Weighted clusters for the spin-1 bilinear-biquadratic model on the Cairo pentagonal lattice, J = (1, 0.3), b = 1.5

Spins 1 sit on the infinite Cairo pentagonal lattice (the dual of the tiling 3².4.3.4). Its 2D cell has six sites (A1, A2, B1 to B4), and B2(0,−1) is B2 shifted by (0,−1) cells. Each cell's ten bonds form two symmetry classes:
class 1, J₁ = 1: A1–B1, A1–B2(0,−1), A1–B3, A1–B4, A2–B1(1,0), A2–B2, A2–B3, A2–B4(1,1) (making a connected net)
class 2, J₂ = 0.3: B1–B2, B3–B4(1,0) (making dimers)
H = Σ J [Sᵢ·Sⱼ + b (Sᵢ·Sⱼ)²] counts each bond once, with b = 1.5 and ħ = 1. Bound the ground-state energy per site, e.

Bounds are rounded outwards (lower ones down, upper ones up). Unless stated otherwise, gaps and percentages come from the printed numbers.

Let c₁, c₂ be the means of ⟨S·S⟩ over each class and q₁, q₂ those of ⟨(S·S)²⟩ over each class. Then e = (4/3)c₁ + 0.1 c₂ + 2q₁ + 0.15 q₂. One bond has S·S = −2, −1, 1 at total spin 0, 1, 2, with levels 4, 0.5, 2.5 in class 1; 1.2, 0.15, 0.75 in class 2. Term by term, e ≥ (4/3) × 0.5 + (1/3) × 0.15 > 0.7166.

Any state bounds e from above. These repeat a unit along the given cell vectors, perhaps with commuting or disjoint gates on top, so that interval arithmetic can evaluate them on the infinite lattice.
optimized unit | repeated by | e ≤
six unentangled spins | (1,0) (0,1) | 2.15 + 10⁻⁶
one 10-site and one 8-site cluster | (1,1) (1,−2) | 1.7608
two 9-site clusters joined by five 3-site gates | (1,0) (0,3) | 1.6790

For Anderson's cluster bound, spread one cell's total couplings, 8 for c₁, 0.6 for c₂, 12 for q₁ and 0.9 for q₂, over the matching terms in a cluster, to make an operator W. Averaged over its symmetry copies, ⟨W⟩ = 6e in the ground state, so e ≥ λ/6 for its lowest eigenvalue λ. The weights can be tuned, and other terms added with weights that cancel over equivalent places, since neither changes that average. These are six of 40 clusters tried with tuned weights, each the best trade-off of bound and simplicity in its size range, except V, picked as a weaker contrast:
I, B1 with its three neighbours: B1, B2, A1, A2(−1,0)
II, a class-1 bond with three of its five neighbours: A1, B1, B2, B3, B4
III, A1 with its four neighbours and two further sites: A1, B1, B2(0,−1), B3, B4, B1(0,−1), A2(−1,−1)
IV, a class-1 bond with its five neighbours and one further site: A1, B1, B2, B3, B4, A2(−1,0), B2(0,−1), A2
V, a class-2 bond with its four neighbours and two further sites: B1, B2, A1, A2, A1(0,1), A2(−1,0), B3, B4(0,1)
VI, a class-1 bond with its five neighbours and two further sites: A1, B1, B2, B3, B4, A2(−1,0), B2(0,−1), A2, B4(1,0)

The table has certified lower bounds on e, with the number of free weights in brackets. The gap is from a row's best bound to the best trial state's energy, relative to 1.1877, that state's depth below the infinite-temperature energy 43/15.
cluster | sites | bonds by class | equal weights | tuned weights | added pair terms | added four-site terms | gap | seconds
I | 4 | 2+1 | 0.8601 | none free | none free | none free | 69% | <0.1
II | 5 | 3+1 | 1.2147 | 1.2571 (4) | 1.2688 (8) | none free | 35% | 0.1
III | 7 | 6+1 | 1.3213 | 1.4641 (10) | 1.4746 (22) | 1.4765 (38) | 17% | 2
IV | 8 | 7+1 | 1.2831 | 1.4746 (12) | 1.4957 (34) | 1.4989 (81) | 15% | 10
V | 8 | 8+1 | 1.2883 | 1.2910 (2) | 1.2986 (4) | none free | 32% | 0.5
VI | 9 | 7+2 | 1.2796 | 1.4781 (14) | 1.5025 (48) | not run | 15% | 15
On VI, tuned weights close 50% of the gap from 1.2796 and added pair terms 6.1%. The 7 sites of III beat the 8 of V by 0.1779.

Number the sites of IV from 1 to 8. Each row's terms share its weight evenly.
for | terms | equal weight | mean in a ground state of that W | tuned weight
c₁ | 1–2 | 8/7 | −0.243 | 2.32
c₁ | 1–4 | 8/7 | −0.261 | 1.85
c₁ | 1–5 | 8/7 | −0.811 | 1.63
c₁ | 1–7 | 8/7 | −0.811 | 1.62
c₁ | 2–6 | 8/7 | −0.912 | 0.2
c₁ | 3–8 | 8/7 | −0.899 | 0.2
c₁ | 4–8 | 8/7 | −0.905 | 0.18
c₂ | 2–3 | 0.6 | −0.307 | 0.6
q₁ | 1–2 | 12/7 | 1.106 | 3.53
q₁ | 1–4 | 12/7 | 1.101 | 2.8
q₁ | 1–5 | 12/7 | 1.016 | 2.15
q₁ | 1–7 | 12/7 | 1.016 | 2.15
q₁ | 2–6 | 12/7 | 1.004 | 0.62
q₁ | 3–8 | 12/7 | 1.005 | 0.36
q₁ | 4–8 | 12/7 | 1.004 | 0.39
q₂ | 2–3 | 0.9 | 1.093 | 0.9
Equal weights let c₁ be −0.912 on 2–6 but −0.243 on the equivalent 1–2. Tuning gives these two terms the weights 0.20 and 2.3, and both means become −0.526 in a mixture of the tuned W's lowest states. For total Sᶻ = 0, 1, 2, 3, 4, W's lowest levels are 8.8457, 8.8457, 8.8611, 9.0572, 9.1318, and no other sector goes below the least of them. With these rounded weights, interval Cholesky factorization proves W ≥ 8.8457, so e ≥ 1.4742. The table's 1.4746 comes from a separate certificate, with the weights tuned to seven decimals.

That optimum still tells apart operators that the lattice makes equivalent. Added terms equalize the sets (a), (b) and (c) in turn, each the best of up to four tried, using ten of the 22 further free weights.
set | added terms | mean just before its turn | weight
(a) | S·S on 1–3 | −0.010 | 0.14
(a) | S·S on 2–8 | −0.079 | −0.032
(a) | S·S on 3–6 | −0.655 | −0.138
(a) | S·S on 5–6 | −0.197 | 0.03
(b) | S·S on 2–4 | −0.211 | 0.095
(b) | S·S on 2–5 | −0.056 | 0.031
(b) | S·S on 3–4 | 0.054 | 0.005
(b) | S·S on 4–7 | −0.109 | −0.043
(b) | S·S on 5–7 | −0.983 | −0.088
(c) | (S·S)² on 1–3 | 1.399 | 0.068
(c) | (S·S)² on 2–8 | 1.309 | −0.024
(c) | (S·S)² on 3–6 | 1.132 | −0.123
(c) | (S·S)² on 5–6 | 1.421 | 0.079
The 16 earlier weights are now 2.25, 1.78, 1.587, 1.56, 0.467, 0.134, 0.222, 0.6, 3.019, 2.479, 2.32, 2.571, 0.758, 0.193, 0.66, 0.9. With this rounding, W ≥ 8.9472, so e ≥ 1.4912, a gain of 0.017. With unrounded weights, the three steps bring 38.6%, 40.8% and 20.6% of the gain. The table's 1.4957 comes from a separate certificate, with all 34 free weights tuned to seven decimals.

The best lower bound is the table's entry for VI with added pair terms, whose certificate isn't printed. So 1.5025 ≤ e ≤ 1.6790, which is 0.4710 to 0.6475 below the unentangled state's 2.15. Diagonalizing 12 sites with periods (1,1) (1,−1) gives an uncertified 1.5864.
uncertified mean | optimum of cluster VI | best trial state | difference × coefficient in e
c₁ | −0.5201 | −0.4582 | 0.0825
c₂ | −0.4735 | −0.1333 | 0.0340
q₁ | 1.0429 | 1.0676 | 0.0494
q₂ | 1.0508 | 1.1199 | 0.0104
The last column adds up to 0.1763, which differs from cluster VI's gap of 0.1765 owing to rounding.

Retuning cluster IV, without added terms, at other values of b gives these bounds, beside its uncertified means:
b | e ≥ | c₁ | c₂ | q₁ | q₂
0 | −1.6642 | −1.20 | −0.70 | 2.19 | 1.49
0.5 | −0.2254 | −1.06 | −1.04 | 1.83 | 1.49
1 | 0.7047 | −0.62 | −0.78 | 1.13 | 1.07
2 | 2.2134 | −0.49 | −0.59 | 1.02 | 1.02
2.5 | 2.9425 | −0.48 | −0.55 | 1.01 | 1.02
3.5 | 4.3900 | −0.46 | −0.50 | 1.01 | 1.01
Used as a trial state at another b, the original ground state has energy e + ((4/3)q₁ + 0.1 q₂)(b − 1.5), which can't be below that row's bound. Since e ≤ 1.6790, b = 0.5 gives (4/3)q₁ + 0.1 q₂ ≤ (−0.2254 − 1.6790)/(−1) ≤ 1.905.